A rotating quantum dot: 6 spin-polarized electrons with angular momentum 15 at coupling 1/2

In the 2D continuum and in oscillator units, 6 spin-polarized electrons have H = Σ (pᵢ² + rᵢ²)/2 + Σ 1/(2rᵢⱼ), with 15 pairs. Bound the lowest energy E with total angular momentum 15.

Final and intermediate bounds are rounded outwards (lower ones down, upper ones up), with their coefficients rounded in the safe direction. Gaps come from the printed bounds.

1. No repulsion. Angular momentum 15 takes at least 15 quanta, so E ≥ 15 + 6 = 21.

2. A tangent. 1/r is convex in r², so 1/r ≥ 3/(2d) − r²/(2d³) for any d > 0, which leaves a solvable oscillator. The sum of rᵢⱼ² is the particle number times the sum of squared distances from the centre of mass, so only the relative modes soften, to a frequency Ω. Here Ω² = 1 − 3/d³ and the constant is 11.25/d. The 15 quanta cost 1 each in the centre of mass and Ω < 1 otherwise, so with zero-point motion the oscillators give at least 1 + 20Ω. At and near the optimized d:
d = 2.6: Ω = √(1 − 3/2.6³) ≥ 0.9106 and E ≥ 1 + 20·0.9106 + 11.25/2.6 ≥ 23.538
d = 2.9: Ω = √(1 − 3/2.9³) ≥ 0.9364 and E ≥ 1 + 20·0.9364 + 11.25/2.9 ≥ 23.607
d = 3.7: Ω = √(1 − 3/3.7³) ≥ 0.9699 and E ≥ 1 + 20·0.9699 + 11.25/3.7 ≥ 23.438

3. A determinant. Fill the unit oscillator's orbitals, labelled by right and left circular quanta: (0,0) (1,0) (2,0) (3,0) (4,0) (5,0) for all spins parallel. The pair distribution follows from the form factors ⟨a|e^(ik·r)|b⟩, quoted without e^(−x/2), where x = k²/2. Each mode contributes the Laguerre polynomial Lₙ(y) on the diagonal, and the squared modulus (m!/n!)y^(n−m)[Lₘ^(n−m)(y)]² between m < n quanta, with y = x/2.
The diagonal form factors sum to 6 − 15x/2 + 5x²/2 − 5x³/16 + x⁴/64 − x⁵/3840, whose square is 36 − 90x + 345x²/4 − 165x³/4 + 89x⁴/8 − 1.8x⁵ + 23x⁶/128 − 17x⁷/1536 + 5x⁸/12288 − x⁹/122880 + x¹⁰/14745600.
Exchange removes the sum of all squared moduli, 6 + 15x²/4 − 5x³/2 + 35x⁴/32 − 17x⁵/64 + 151x⁶/3840 − 9x⁷/2560 + 23x⁸/122880 − x⁹/184320 + x¹⁰/14745600.
Halving the rest, Σ⟨e^(ik·rᵢⱼ)⟩ = (15 − 45x + 165x²/4 − 155x³/8 + 321x⁴/64 − 491x⁵/640 + 539x⁶/7680 − 29x⁷/7680 + 9x⁸/81920 − x⁹/737280)e^(−x). By Fourier transformation, xʲe^(−x) adds to ⟨rˢ⟩ the Gaussian's value times (−s/2)(1 − s/2)…(j − 1 − s/2).
In Σ⟨1/rᵢⱼ⟩ the powers of x count as 1, 1/2, 3/4, 15/8, … times √(π/2), which gives (15 − 45/2 + 495/16 − 2325/64 + 33705/1024 − 92799/4096 + 373527/32768 − 261261/65536 + 3648645/4194304 − 765765/8388608)·√(π/2) ≤ 6.9680.
No particle can lose a quantum, so the centre of mass is in its ground state, and the relative motion has the oscillator energy 15 + 5 = 20, half of it kinetic.

4. The upper bound. Stretching only the relative coordinates by t gives ⟨H⟩ ≤ 1 + 10/t² + 10t² + 3.484/t. At t = 1.04, E ≤ 24.412.

Result: 23.607 ≤ E ≤ 24.412. The gap is 23.6% of the trial energy's rise above step 1, 3.412.

The single tangent and the same determinant at other couplings, with gaps relative to the upper bound's rise above 21:
Coupling 0.1: 21.5285 ≤ 1 + 20·√(1 − 0.6/2.85³) + 2.25/2.85 ≤ E ≤ 1 + 10(1.01² + 1/1.01²) + 0.6968/1.01 ≤ 21.6939, a gap of 23.8%
Coupling 0.3: 22.5754 ≤ 1 + 20·√(1 − 1.8/2.9³) + 6.75/2.9 ≤ E ≤ 1 + 10(1.026² + 1/1.026²) + 2.0904/1.026 ≤ 23.0638, a gap of 23.7%
Coupling 0.75: 24.882 ≤ 1 + 20·√(1 − 4.5/3³) + 16.875/3 ≤ E ≤ 1 + 10(1.06² + 1/1.06²) + 5.226/1.06 ≤ 26.067, a gap of 23.4%
Coupling 1.25: 27.375 ≤ 1 + 20·√(1 − 7.5/3.05³) + 28.125/3.05 ≤ E ≤ 1 + 10(1.1² + 1/1.1²) + 8.71/1.1 ≤ 29.283, a gap of 23.0%
Coupling 2.5: 33.315 ≤ 1 + 20·√(1 − 15/3.26³) + 56.25/3.26 ≤ E ≤ 1 + 10(1.2² + 1/1.2²) + 17.42/1.2 ≤ 36.862, a gap of 22.4%

Second case. 6 electrons (5 up, 1 down) have H = Σ (pᵢ² + rᵢ²)/2 + Σ 1/(2rᵢⱼ), with 15 pairs.

1. No repulsion. As in the last case.

2. A tangent. As in the last case.

3. A determinant. Fill the unit oscillator's orbitals, labelled by right and left circular quanta: (1,0) (2,0) (3,0) (4,0) (5,0) for spin up; (0,0) for spin down. The squared form factors between different orbitals are x − x²/2 + x³/16 for (1,0)(2,0); 3x²/8 − x³/8 + x⁴/96 for (1,0)(3,0); x³/12 − x⁴/48 + x⁵/768 for (1,0)(4,0); 5x⁴/384 − x⁵/384 + x⁶/7680 for (1,0)(5,0); 3x/2 − 3x²/2 + x³/2 − x⁴/16 + x⁵/384 for (2,0)(3,0); 3x²/4 − x³/2 + 11x⁴/96 − x⁵/96 + x⁶/3072 for (2,0)(4,0); 5x³/24 − 5x⁴/48 + 7x⁵/384 − x⁶/768 + x⁷/30720 for (2,0)(5,0); 2x − 3x² + 13x³/8 − 19x⁴/48 + 3x⁵/64 − x⁶/384 + x⁷/18432 for (3,0)(4,0); 5x²/4 − 5x³/4 + 15x⁴/32 − x⁵/12 + 23x⁶/3072 − x⁷/3072 + x⁸/184320 for (3,0)(5,0); 5x/2 − 5x² + 15x³/4 − 65x⁴/48 + 101x⁵/384 − 11x⁶/384 + x⁷/576 − x⁸/18432 + x⁹/1474560 for (4,0)(5,0).
The diagonal form factors sum to 6 − 15x/2 + 5x²/2 − 5x³/16 + x⁴/64 − x⁵/3840, whose square is 36 − 90x + 345x²/4 − 165x³/4 + 89x⁴/8 − 1.8x⁵ + 23x⁶/128 − 17x⁷/1536 + 5x⁸/12288 − x⁹/122880 + x¹⁰/14745600.
Exchange removes the sum of all squared moduli, 5 − x + 7x²/2 − 61x³/24 + 209x⁴/192 − 511x⁵/1920 + 151x⁶/3840 − 9x⁷/2560 + 23x⁸/122880 − x⁹/184320 + x¹⁰/14745600 (spin up) and 1 (spin down).
Halving the rest, Σ⟨e^(ik·rᵢⱼ)⟩ = (15 − 89x/2 + 331x²/8 − 929x³/48 + 1927x⁴/384 − 589x⁵/768 + 539x⁶/7680 − 29x⁷/7680 + 9x⁸/81920 − x⁹/737280)e^(−x).
In Σ⟨1/rᵢⱼ⟩ the powers of x count as 1, 1/2, 3/4, 15/8, … times √(π/2), which gives (15 − 89/4 + 993/32 − 4645/128 + 67445/2048 − 185535/8192 + 373527/32768 − 261261/65536 + 3648645/4194304 − 765765/8388608)·√(π/2) ≤ 7.4789.
Its centre of mass isn't in the ground state, so the determinant is kept whole, with the oscillator energy 21, half of it kinetic.

4. The upper bound. Stretching that state by t gives ⟨H⟩ ≤ 21/(2t²) + 21t²/2 + 3.7395/t. At t = 1.04, E ≤ 24.661.

Result: 23.607 ≤ E ≤ 24.661. The gap is 28.8% of the trial energy's rise above step 1, 3.661.

The single tangent and the same determinant at other couplings, with gaps relative to the upper bound's rise above 21:
Coupling 0.1: 21.5285 ≤ 1 + 20·√(1 − 0.6/2.85³) + 2.25/2.85 ≤ E ≤ (21/2)(1.01² + 1/1.01²) + 0.74789/1.01 ≤ 21.7447, a gap of 29.0%
Coupling 0.3: 22.5754 ≤ 1 + 20·√(1 − 1.8/2.9³) + 6.75/2.9 ≤ E ≤ (21/2)(1.026² + 1/1.026²) + 2.24367/1.026 ≤ 23.2145, a gap of 28.9%
Coupling 0.75: 24.882 ≤ 1 + 20·√(1 − 4.5/3³) + 16.875/3 ≤ E ≤ (21/2)(1.06² + 1/1.06²) + 5.609175/1.06 ≤ 26.435, a gap of 28.6%
Coupling 1.25: 27.375 ≤ 1 + 20·√(1 − 7.5/3.05³) + 28.125/3.05 ≤ E ≤ (21/2)(1.1² + 1/1.1²) + 9.348625/1.1 ≤ 29.882, a gap of 28.2%
Coupling 2.5: 33.315 ≤ 1 + 20·√(1 − 15/3.26³) + 56.25/3.26 ≤ E ≤ (21/2)(1.2² + 1/1.2²) + 18.69725/1.2 ≤ 37.993, a gap of 27.5%

Those upper bounds use this case's own determinant. H doesn't involve spin, so every level of the more polarized first case also occurs here, and its upper bounds carry over. At coupling 1/2 that improves 24.661 to E ≤ 24.412.